Ising model on the AlB₂-type lattice, with J₁, J₂, J₃, J₃′ and J₄

The infinite AlB₂-type lattice consists of the integer points (x, y, z) with z even and x − y divisible by 3 (type A), or z odd and x − y not divisible by 3 (type B), with metric R² = 2x² + 2xy + 2y² + z². Each site has a spin σ = ±1, and H = Σ J σᵢσⱼ, counting each pair once, with couplings labelled by symmetry class.

class | R² | example | pairs per site
1 | 2 | (1,0,1) to (0,1,1), B–B | 1
2 | 3 | (0,0,0) to (1,0,1), A–B | 4
3 | 4 | (1,0,−1) to (1,0,1), B–B | 2/3
3′ | 4 | (0,0,0) to (0,0,2), A–A | 1/3
4 | 6 | (0,1,−1) to (1,0,1), B–B, Δz = ±2 | 2

Bound the ground-state energy per site, E₀, for (J₁, J₂, J₃, J₃′, J₄) = (5, 4, 4, 1, 2), (6, −6, 2, 3, 3), (−10, −1, 4, 11, −3) and (−3, 1, 1, 1, −1).

With spatial averages C = ⟨σᵢσⱼ⟩, the energy per site is E = J₁C₁ + 4J₂C₂ + (2/3)J₃C₃ + (1/3)J₃′C₃′ + 2J₄C₄. An inequality that holds in every state of a small cluster can be averaged over all the cluster's symmetry images. That makes it a linear constraint on these moments in any configuration, periodic or not. Below, a, b, c, … are the values on a cluster's sites, in order, and brackets give the classes of their pairs. Each step adds a constraint that the last optimum violates, and minimizes E again. The steps were picked from a wider search, with the final certificate known.

For (5, 4, 4, 1, 2), E = 5C₁ + 16C₂ + (8/3)C₃ + (1/3)C₃′ + 4C₄. Term by term, E ≥ −28 at the moments (C₁, C₂, C₃, C₃′, C₄) = (−1, −1, −1, −1, −1).
On the triangle a (0,0,0), b (1,0,1), c (0,1,1) [bc in class 1; ab, ac in 2], ⟨(a+b+c)²⟩ = 3 + 2C₁ + 4C₂ ≥ 1, as the sum is odd, so L₁ = 1 + C₁ + 2C₂ ≥ 0. It was −2 at the last optimum; now linear programming gives E ≥ −18 at (1, −1, −1, −1, −1).
On the right triangle a (0,1,−1), b (0,0,0), c (1,0,1) [ab, bc in 2; ac in 4], (a+b+c)² ≥ 1 gives L₂ = 1 + 2C₂ + C₄ ≥ 0. It was −2; now E ≥ −12 at (−1, 0, −1, −1, −1).
On (1,0,−1), (1,0,1), (0,1,1) [bc in 1; ab in 3; ac in 4], (a+b+c)² ≥ 1 gives L₃ = 1 + C₁ + C₃ + C₄ ≥ 0. It was −2; now E ≥ −11 at (0, −1/2, −1, −1, 0).
On (1,0,−1), (0,0,0), (1,0,1) [ab, bc in 2; ac in 3], (a+b+c)² ≥ 1 gives L₄ = 1 + 2C₂ + C₃ ≥ 0. It was −1; now E ≥ −86/9 at (−1/3, −1/3, −1/3, −1, −1/3).
On (0,0,0), (1,0,1), (0,0,2) [ab, bc in 2; ac in 3′], (a+b+c)² ≥ 1 gives L₅ = 1 + 2C₂ + C₃′ ≥ 0. It was −2/3; now E ≥ −28/3 at (−1/3, −1/3, −1/3, −1/3, −1/3).
On a (1,0,−1), b (0,1,−1), c (0,0,0), d (1,0,1), e (0,1,1) [ab, de in 1; ac, bc, cd, ce in 2; ad, be in 3; ae, bd in 4], ⟨(a+b+c+d+e)²⟩ = 5 + 4C₁ + 8C₂ + 4C₃ + 4C₄ ≥ 1, so L₆ = 1 + C₁ + 2C₂ + C₃ + C₄ ≥ 0. It was −2/3; now E ≥ −8 at (0, −1/2, 0, 0, 0).
The certificate is E + 8 = 3L₁ + 2L₂ + (2/3)L₄ + (1/3)L₅ + 2L₆, in which no term is negative. From above, a search of periodic cells suggests σ = −1 only where 8x − 8y + 3z ≡ 0, 1, 7, 11, 17, 18 mod 24 (12-site cell). Per cell 6 of 12, 36 of 48, 4 of 8, 2 of 4 and 12 of 24 pairs are antiparallel, which matches the optimum, so E₀ = −8.
Relative to the ordering energy (a uniformly random configuration’s energy minus this one’s), 8, the gap went 250%, 125%, 50%, 38%, 19%, 17%, 0, and dropping one constraint reopens it to 75% (L₁), 50% (L₂), 17% (L₄), 4.2% (L₅) or 17% (L₆). For general couplings the multipliers are (3J₁ + 6J₂ − 2J₃ − J₃′ − 6J₄)/6 on L₁, (6J₂ + 6J₄ − 3J₁ − 2J₃ − J₃′)/6 on L₂, (6J₂ + 2J₃ − 3J₁ − J₃′ − 6J₄)/6 on L₄, J₃′/3 on L₅ and (3J₁ − 6J₂ + 2J₃ + J₃′ + 6J₄)/6 on L₆. Varying J₃′ alone, the proof holds for 0 ≤ J₃′ ≤ 5. Below 0 the structure is beaten by σ = −1 only where 4x − 4y + 3z ≡ 1, 5, 11 mod 12 (6-site cell), with moments (0, −1/2, 0, 1, 0). Above 5 it is beaten by σ = −1 only where 4x − 4y + 3z ≡ 0, 5, 11 mod 12 (6-site cell), with moments (−1, 0, 1, −1, −1).

For (6, −6, 2, 3, 3), E = 6C₁ − 24C₂ + (4/3)C₃ + C₃′ + 6C₄. With L₁ to L₆, E ≥ −107/3 at (−1, 1, 1, −1, −1).
On the sites of L₂, (a−b+c)² ≥ 1 gives L₇ = 1 − 2C₂ + C₄ ≥ 0. It was −2; now E ≥ −79/3 at (−1, 1, −1, −1, 1).
On the sites of L₁, (b+c−a)² ≥ 1 gives L₈ = 1 + C₁ − 2C₂ ≥ 0. It was −2; now E ≥ −43/3 at (0, 1/2, −1, −1, 0).
On the sites of L₅, (a−b+c)² ≥ 1 gives L₉ = 1 − 2C₂ + C₃′ ≥ 0. It was −1; now E ≥ −40/3 at (0, 1/2, −1, 0, 0).
On the sites of L₄, (a−b+c)² ≥ 1 gives L₁₀ = 1 − 2C₂ + C₃ ≥ 0. It was −1; now E ≥ −115/9 at (−1/3, 1/3, −1/3, −1/3, −1/3).
On the sites of L₆, ⟨(a+b−c+d+e)²⟩ = 5 + 4C₁ − 8C₂ + 4C₃ + 4C₄ ≥ 1, so L₁₁ = 1 + C₁ − 2C₂ + C₃ + C₄ ≥ 0. It was −2/3; now E ≥ −12 at (0, 1/2, 0, 0, 0).
The certificate is E + 12 = (29/6)L₇ + (29/6)L₈ + L₉ + (1/6)L₁₀ + (7/6)L₁₁. Take σ = −1 only where 8x − 8y + 3z ≡ 0, 1, 5, 6, 11, 19 mod 24 (12-site cell). Per cell 6 of 12, 12 of 48, 4 of 8, 2 of 4 and 12 of 24 pairs are antiparallel, which matches the optimum, so E₀ = −12.
Relative to the ordering energy, 12, the gap went 197%, 119%, 19%, 11%, 6.5%, 0, and dropping one constraint reopens it to 81% (L₇), 81% (L₈), 8.3% (L₉), 2.8% (L₁₀) or 6.5% (L₁₁). For general couplings the multipliers are (6J₄ − 3J₁ − 6J₂ − 2J₃ − J₃′)/6 on L₇, (3J₁ − 6J₂ − 2J₃ − J₃′ − 6J₄)/6 on L₈, J₃′/3 on L₉, (2J₃ − 3J₁ − 6J₂ − J₃′ − 6J₄)/6 on L₁₀ and (3J₁ + 6J₂ + 2J₃ + J₃′ + 6J₄)/6 on L₁₁. Varying J₃′ alone, the proof holds for 0 ≤ J₃′ ≤ 4. Above 4 the structure is beaten by σ = −1 only where 4x − 4y + 3z ≡ 0, 5, 11 mod 12 (6-site cell), with moments (−1, 0, 1, −1, −1).

For (−10, −1, 4, 11, −3), E = −10C₁ − 4C₂ + (8/3)C₃ + (11/3)C₃′ − 6C₄. With L₁ to L₁₁, E ≥ −67/3 at (1, 0, −1, −1, 1).
On the sites of L₃, (a+b−c)² ≥ 1 gives L₁₂ = 1 − C₁ + C₃ − C₄ ≥ 0. It was −2; now E ≥ −17 at (1, 0, 1, −1, 1).
The certificate is E + 17 = 2L₉ + (8/3)L₁₂ + (22/3)(1 − C₁) + (5/3)(1 + C₃′) + (10/3)(1 − C₄). Take σ = −1 only where z ≡ 0 mod 4 (6-site cell). Per cell 0 of 6, 12 of 24, 0 of 4, 2 of 2 and 0 of 12 pairs are antiparallel, which matches the optimum, so E₀ = −17.
Relative to the ordering energy, 17, the gap went 31%, 0, and dropping one constraint reopens it to 24% (L₉) or 31% (L₁₂). The simpler choice of σ = +1 everywhere has moments (1, 1, 1, 1, 1), so the certificate's nonzero term is 1 + C₃′ = 2, and it lies (5/3)·2 = 10/3 above the lower bound.

For (−3, 1, 1, 1, −1), E = −3C₁ + 4C₂ + (2/3)C₃ + (1/3)C₃′ − 2C₄. With L₁ to L₁₂, E ≥ −8 at (1, −1, 1, 1, 1).
The certificate is E + 8 = (2/3)L₄ + (1/3)L₅ + 3(1 − C₁) + 2(1 + C₂) + 2(1 − C₄). Take σ = −1 on type A and σ = +1 on type B. Per cell 0 of 3, 12 of 12, 0 of 2, 0 of 1 and 0 of 6 pairs are antiparallel, which matches the optimum, so E₀ = −8.
Relative to the ordering energy, 8, dropping one constraint reopens the gap to 8.3% (L₅). Dropping just L₄ costs nothing. As C₃ = 1 + L₄ − 2(1 + C₂), and C₃ ≤ 1 always, any configuration within ε of E₀ has 1 − ε ≤ C₃ ≤ 1.

The searches whose results were kept took 0.9 s.